Ising model on the checkerboard lattice, with J₁, J₂, J₂′, J₃ and h

The infinite checkerboard lattice consists of the integer points (x, y) with x + y odd, with metric R² = x² + y². Only symmetries that also keep the grid of points with x and y both even count. Each site has a spin σ = ±1, and H = Σ J σᵢσⱼ − Σ h σᵢ, counting each pair once, with couplings labelled by symmetry class.

class | R² | example | pairs per site
1 | 2 | (1,0) to (0,1) | 2
2 | 4 | (−1,0) to (1,0) | 1
2′ | 4 | (0,1) to (2,1) | 1
3 | 8 | (−1,0) to (1,2) | 2

Bound the ground-state energy per site, E₀, for (J₁, J₂, J₂′, J₃, h) = (5, 3, 1, 1, 26), (4, 3, 2, −1, 1), (−12, 6, 5, 4, 7) and (6, 1, 3, 2, 5).

With spatial averages M = ⟨σ⟩ and C = ⟨σᵢσⱼ⟩, the energy per site is E = 2J₁C₁ + J₂C₂ + J₂′C₂′ + 2J₃C₃ − hM. An inequality that holds in every state of a small cluster can be averaged over all the cluster's symmetry images. That makes it a linear constraint on these moments in any configuration, periodic or not. Below, a, b, c, … are the values on a cluster's sites, in order, and brackets give the classes of their pairs. Each step adds a constraint that the last optimum violates, and minimizes E again. The steps were picked from a wider search, with the final certificate known.

For (5, 3, 1, 1, 26), E = −26M + 10C₁ + 3C₂ + C₂′ + 2C₃. Term by term, E ≥ −42 at the moments (M, C₁, C₂, C₂′, C₃) = (1, −1, −1, −1, −1).
On the pair a (1,0), b (0,1) [in class 1], L₁ = ⟨(1−a)(1−b)⟩ = 1 − 2M + C₁ ≥ 0. It was −2 at the last optimum; now linear programming gives E ≥ −22 at (1, 1, −1, −1, −1).
On (−1,0), (1,0) [in class 2], L₂ = ⟨(1−a)(1−b)⟩ = 1 − 2M + C₂ ≥ 0. It was −2; now E ≥ −16 at (1, 1, 1, −1, −1).
On (−1,0), (1,2) [in class 3], L₃ = ⟨(1−a)(1−b)⟩ = 1 − 2M + C₃ ≥ 0. It was −2, but (0, −1, −1, −1, −1) still reaches −16.
On the straight row a (0,−1), b (1,0), c (2,1) [ab, bc in class 1; ac in 3], ⟨(a+b+c)²⟩ = 3 + 4C₁ + 2C₃ ≥ 1, as the sum is odd, so L₄ = 1 + 2C₁ + C₃ ≥ 0. It was −2; now E ≥ −44/3 at (1/3, −1/3, −1/3, −1, −1/3).
On (0,1), (2,1) [in class 2′], L₅ = ⟨(1−a)(1−b)⟩ = 1 − 2M + C₂′ ≥ 0. It was −2/3; now E ≥ −14 at (1/3, −1/3, −1/3, −1/3, −1/3).
On the square a (0,−1), b (−1,0), c (1,0), d (0,1) [ab, ac, bd, cd in 1; ad, bc in 2], ⟨(a+b+c+d−1)²⟩ = 5 − 8M + 8C₁ + 4C₂ ≥ 1, so L₆ = 1 − 2M + 2C₁ + C₂ ≥ 0. It was −2/3; now E ≥ −13 at (1/2, 0, 0, 0, 0).
On the centred square a (0,−1), b (2,−1), c (1,0), d (0,1), e (2,1) [ac, bc, cd, ce in 1; ad, be in 2; ab, de in 2′; ae, bd in 3], ⟨(a+b+c+d+e−2)²⟩ = 9 − 20M + 8C₁ + 4C₂ + 4C₂′ + 4C₃ ≥ 1, so L₇ = 2 − 5M + 2C₁ + C₂ + C₂′ + C₃ ≥ 0. It was −1/2; now E ≥ −25/2 at (1/2, 0, 0, 1/2, 0).
The certificate is E + 25/2 = (15/2)L₁ + (7/4)L₂ + L₃ + (1/4)L₆ + L₇, in which no term is negative. From above, a search of periodic cells suggests σ = −1 only at (3,0), (−2,1), (0,1), (3,2), with periods (4,4), (4,−4) (16-site 2√2×2√2 cell). Per cell 16 of 32, 8 of 16, 4 of 16 and 16 of 32 pairs are antiparallel, which matches the optimum, so E₀ = −25/2.
Relative to the ordering energy (a uniformly random configuration’s energy minus this one’s), 25/2, the gap went 236%, 76%, 28%, 28%, 17%, 12%, 4.0%, 0, and dropping one constraint reopens it to 60% (L₁), 28% (L₂), 12% (L₃), 1.3% (L₆) or 4.0% (L₇). For general couplings the multipliers are (h − 2J₂ − J₂′ − 4J₃)/2 on L₁, (2J₂ + h − 4J₁ − J₂′ − 4J₃)/4 on L₂, 2J₃ − J₂′ on L₃, (4J₁ + 2J₂ − 3J₂′ + 4J₃ − h)/4 on L₆ and J₂′ on L₇. Varying h alone, the proof holds for 19 ≤ h ≤ 27. Below 19 the structure is beaten by σ = −1 only where y ≡ 0 mod 3 (6-site cell), with moments (1/3, −1/3, 1/3, 1/3, −1/3). Above 27 it is beaten by σ = −1 only where 2x − y ≡ 0 mod 5 (10-site √5×√5 cell), with moments (3/5, 1/5, 1/5, 1/5, 1/5).

For (4, 3, 2, −1, 1), E = −M + 8C₁ + 3C₂ + 2C₂′ − 2C₃. With L₁ to L₇, E ≥ −14 at (−1, −1, −1, −1, 1).
On (1,0), (0,1), (2,1) [ab, ac in 1; bc in 2′], (a+b+c)² ≥ 1 gives L₈ = 1 + 2C₁ + C₂′ ≥ 0. It was −2; now E ≥ −10 at (−1, −1, −1, 1, 1).
On (−1,0), (1,0), (1,2) [ab in 2; bc in 2′; ac in 3], (a+b−c)² ≥ 1 gives L₉ = 1 + C₂ − C₂′ − C₃ ≥ 0. It was −2; now E ≥ −7 at (0, 0, −1, −1, 1).
The certificate is E + 7 = (1/2)L₆ + (7/2)L₈ + (3/2)L₉ + (1 + C₂) + (1/2)(1 − C₃). Take σ = −1 only where x − y ≡ 1 mod 4 (4-site √2×√2 cell). Per cell 4 of 8, 4 of 4, 4 of 4 and 0 of 8 pairs are antiparallel, which matches the optimum, so E₀ = −7.
Relative to the ordering energy, 7, the gap went 100%, 43%, 0, and dropping one constraint reopens it to 100% (L₈) or 43% (L₉). Dropping just L₆ costs nothing. As M = −(1/2)L₆ + (1/2)L₈ + (1/2)L₉ − (1/2)(1 − C₃), any configuration within ε of E₀ has −ε ≤ M ≤ (1/3)ε.

For (−12, 6, 5, 4, 7), E = −7M − 24C₁ + 6C₂ + 5C₂′ + 8C₃. With L₁ to L₉, E ≥ −43 at (0, 1, −1, −1, −1).
On (−1,0), (1,0), (0,1) [ac, bc in 1; ab in 2], (a+b−c)² ≥ 1 gives L₁₀ = 1 − 2C₁ + C₂ ≥ 0. It was −2; now E ≥ −31 at (0, 1, 1, −1, −1).
On the sites of L₈, (b+c−a)² ≥ 1 gives L₁₁ = 1 − 2C₁ + C₂′ ≥ 0. It was −2; now E ≥ −21 at (0, 1, 1, 1, −1).
On the sites of L₄, (a−b+c)² ≥ 1 gives L₁₂ = 1 − 2C₁ + C₃ ≥ 0. It was −2; now E ≥ −88/5 at (−1/5, 0, −1, −1, −1).
On the sites of L₉, (a+b+c)² ≥ 1 gives L₁₃ = 1 + C₂ + C₂′ + C₃ ≥ 0. It was −2; now E ≥ −50/3 at (1/3, 1/3, −1/3, −1/3, −1/3).
On the sites of L₇, ⟨(a+b−2c+d+e−1)²⟩ = 9 − 4M − 16C₁ + 4C₂ + 4C₂′ + 4C₃ ≥ 1, so L₁₄ = 2 − M − 4C₁ + C₂ + C₂′ + C₃ ≥ 0. It was −2/3; now E ≥ −68/5 at (1/5, 1/5, −3/5, 1/5, −3/5).
On a (−1,−2), b (1,−2), c (−2,−1), d (0,−1), e (2,−1), f (−3,0), g (−1,0), k (1,0), l (3,0), m (−2,1), o (0,1), p (2,1), r (−1,2), s (1,2), add these lines, whose means follow the arrows:
  −(c + e + f + g + k + l + m + p) − 2(a + b + r + s) → −16M
  −(ad + bd + or + os) − 2(cf + el + fm + lp) − 4(cg + ek + gm + kp) − 6(dg + dk + go + ko) → −52C₁
  4(do + gk) + 3(fg + kl) + 2(cm + ep) + ab + rs → 20C₂
  2(cd + de + mo + op) + ag + bk + gr + ks → 12C₂′
  2(co + dm + dp + eo) + af + ak + bg + bl + fr + gs + kr + ls → 16C₃
  ae + bc + ms + pr − (df + dl + fo + lo) → 0, in a further class 4, with R² = 10
Over 2¹⁴ states the least sum is −28, so L₁₅ = 7 − 4M − 13C₁ + 5C₂ + 3C₂′ + 4C₃ ≥ 0. It was −6/5; now E ≥ −13 at (1/2, 1/2, 0, 1/2, 0).
The certificate is E + 13 = (3/4)L₃ + (7/4)L₁₂ + (7/2)L₁₄ + (1/2)L₁₅. Take σ = −1 only at (1,0), (0,1), (2,1), (1,2), with periods (4,4), (4,−4) (16-site 2√2×2√2 cell). Per cell 8 of 32, 8 of 16, 4 of 16 and 16 of 32 pairs are antiparallel, which matches the optimum, so E₀ = −13.
Relative to the ordering energy, 13, the gap went 231%, 138%, 62%, 35%, 28%, 4.6%, 0, and dropping one constraint reopens it to 2.1% (L₃), 15% (L₁₂), 7.7% (L₁₄) or 4.6% (L₁₅). For general couplings the multipliers are (h − 2J₁ − 3J₂′ − 4J₃)/2 on L₂, (6J₁ − 2J₂ + 7J₂′ + 12J₃ + h)/8 on L₃, (h − 10J₁ − 2J₂ − 17J₂′ − 4J₃)/8 on L₁₂, (J₂′ + 3h − 6J₁ − 6J₂ − 12J₃)/4 on L₁₄ and (2J₁ + 2J₂ + J₂′ + 4J₃ − h)/4 on L₁₅. Varying h alone, the proof holds for 7 ≤ h ≤ 9. Above 9 the structure is beaten by σ = +1 everywhere, with moments (1, 1, 1, 1, 1).

For (6, 1, 3, 2, 5), E = −5M + 12C₁ + C₂ + 3C₂′ + 4C₃. With L₁ to L₁₅, E ≥ −7 at (1/3, −1/3, 1, −1/3, −1/3).
On the square a (1,0), b (0,1), c (2,1), d (1,2) [ab, ac, bd, cd in 1; ad, bc in 2′], ⟨(a+b+c+d−1)²⟩ = 5 − 8M + 8C₁ + 4C₂′ ≥ 1, so L₁₆ = 1 − 2M + 2C₁ + C₂′ ≥ 0. It was −2/3; now E ≥ −20/3 at (0, −1/3, −1/3, −1/3, −1/3).
On a (1,−2), b (0,−1), c (2,−1), d (−1,0), e (1,0), f (3,0), g (−2,1), k (0,1), l (2,1), m (4,1), o (−1,2), p (1,2), r (3,2), s (0,3), t (2,3), u (1,4), add:
  −2(a + b + c + d + f + g + m + o + r + s + t + u) − 3(e + k + l + p) → −36M
  3(ab + ac + dg + ek + el + fm + go + kp + lp + mr + su + tu) + 2(bd + be + ce + cf + dk + fl + ko + lr + os + ps + pt + rt) → 60C₁
  bk + cl + de + ef + ks + lt + op + pr → 8C₂
  3(ep + kl) + 2(ae + bc + do + fr + gk + lm + pu + st) → 22C₂′
  ad + af + bg + bl + ck + cm + dp + eo + er + fp + gs + kt + ls + mt + ou + ru → 16C₃
Over 2¹⁶ states the least sum is −30, so L₁₇ = 15 − 18M + 30C₁ + 4C₂ + 11C₂′ + 8C₃ ≥ 0. It was −8/3; now E ≥ −6 at (1/4, −5/16, 1/8, 1/8, −3/8).
The certificate is E + 6 = 2L₄ + (1/4)L₁₆ + (1/4)L₁₇. Take σ = −1 only where 3x + y ≡ 1, 3 mod 8 (8-site cell). Per cell 12 of 16, 4 of 8, 4 of 8 and 8 of 16 pairs are antiparallel, and the moments are (0, −1/2, 0, 0, 0), so E₀ = −6.
Relative to the ordering energy, 6, the gap went 17%, 11%, 0, and dropping one constraint reopens it to 63% (L₄), 2.0% (L₁₆) or 11% (L₁₇). The simpler choice of σ = −1 only where y ≡ 0 mod 3 (6-site cell) has moments (1/3, −1/3, 1/3, 1/3, −1/3), so the certificate's nonzero term is L₁₇ = 4/3, and it lies (1/4)·(4/3) = 1/3 above the lower bound.

The searches whose results were kept took 3 s.